Frustrating spins 1 on a ring of 7 with second-neighbour bonds

All 7 sites have spin s = 1. H = Σ J Sᵢ·Sⱼ over 14 bonds:
J = 1 on 1–6, 2–4, 3–4, 3–5, 5–7, 6–7
J = x on 1–2, 1–3, 1–7, 2–3, 2–7, 4–5, 4–6, 5–6
As x rises from 0, bound the first point x* at which the ground state's total spin changes.

Bounds are rounded outwards (lower ones down, upper ones up), and the intercepts and slopes of the states' lines are rounded up. Percentages come from the printed bounds.

Write H = A + xB. For x ≤ 0, Lieb–Mattis applies to the sublattices {1,2,3,7} and {4,5,6}, of spins 4×1 = 4 and 3×1 = 3, so S = 1. Let E be the lowest energy with S = 1, and F that of the other 7 sectors. Certified diagonalization (<0.1 s) gives, at x = 0:
S | multiplets | energy ≥ | slope ⟨B⟩ ≤
0 | 36 | −8.304 | 1.017
1 | 91 | −8.635 | 5.524
2 | 105 | −7.524 | 5.903
3 | 84 | −5.903 | 6.160
4 | 49 | −3.748 | 6.519
The 3 sectors left out have energy ≥ −1.075.

Split B into solvable pieces, with S(…) summing spins:
  0.5 S(1,2)·S(3,7) ≥ −0.5×2×(2 + 1) = −3
  0.25 S(1,2,3)² ≥ 0; likewise S(1,2,7)²
  0.5 S(4,5,6)² ≥ 0
Pairs in several pieces get their full J: 2×0.5 = 1 on 1–2, 1–3, 1–7 (and pairs equivalent by symmetry). Subtract the squares' s(s+1) terms, 3×2 = 6. So B ≥ −3 − 6 = −9. By Weyl, F ≥ −8.304 − 9x while E's state at x = 0 gives E ≤ −8.634 + 5.524x, so x* ≥ 0.33/14.524 ≥ 0.0227.

E and F are concave, so they lie above their chords and below their states' lines ⟨A⟩ + x⟨B⟩. The spin holds while one of E's lines is under F's chords, and has changed once one of F's lines is under E's chords. A coarse scan first finds the spin changed at x = 0.5, so start there.
x = 0.5: E ≥ −8.347 with line −6.776 − 3.14x, and F ≥ −9.058 (S = 0) with line −7.21 − 3.694x.
  −8.634 + 5.524x minus F's chord is −0.33 at 0 and 3.186 at 0.5, so x* ≥ 0.5×0.33/3.516 ≥ 0.046.
  −7.21 − 3.694x minus E's chord is 1.425 at 0 and −0.71 at 0.5, so x* ≤ 0.5×1.425/2.135 ≤ 0.34.
x = 0.2: E ≥ −7.883 with line −8.148 + 1.328x, and F ≥ −8.303 (S = 0) with line −8.086 − 1.078x.
  −8.634 + 5.524x minus F's chord is −0.33 at 0 and 0.7738 at 0.2, so x* ≥ 0.2×0.33/1.1038 ≥ 0.059.
  −8.086 − 1.078x minus E's chord is 0.549 at 0 and −0.4186 at 0.2, so x* ≤ 0.2×0.549/0.9676 ≤ 0.114.
x = 0.1: E ≥ −8.153 with line −8.547 + 3.941x, and F ≥ −8.251 (S = 0) with line −8.252 + 0.024x.
  −8.547 + 3.941x minus F's chord is −0.243 at 0 and 0.0981 at 0.1, so x* ≥ 0.1×0.243/0.3411 ≥ 0.0712.
  −8.252 + 0.024x minus E's chord is 0.383 at 0 and −0.0966 at 0.1, so x* ≤ 0.1×0.383/0.4796 ≤ 0.0799.
x = 0.075: E ≥ −8.2579 with line −8.5904 + 4.4346x, and F ≥ −8.254 (S = 0) with line −8.2755 + 0.2877x.
  [0, 0.075] is safe: at worst, at 0.075, −8.257 < −8.254.
  −8.5904 + 4.4346x minus F's chord is −0.003805 at 0.075 and 0.10406 at 0.1, so x* ≥ 0.075 + 0.025×0.003805/0.107865 ≥ 0.07588.
  −8.2755 + 0.2877x minus E's chord is 0.0039775 at 0.075 and −0.09373 at 0.1, so x* ≤ 0.075 + 0.025×0.0039775/0.0977075 ≤ 0.07602.

So 0.07588 ≤ x* ≤ 0.07602. The width is 0.18% of the lower end, and Weyl's bound reached 30% of that end. To first order in x, S = 0 would cross at (−8.304 + 8.635)/(5.524 − 1.017) ≈ 0.0734. Classical spins start to cant near 0.0573. Further diagonalization finds a ground state with S = 0 at x = 0.0762, 0.5, 1, 1.5, 2, 3, 5 and 10.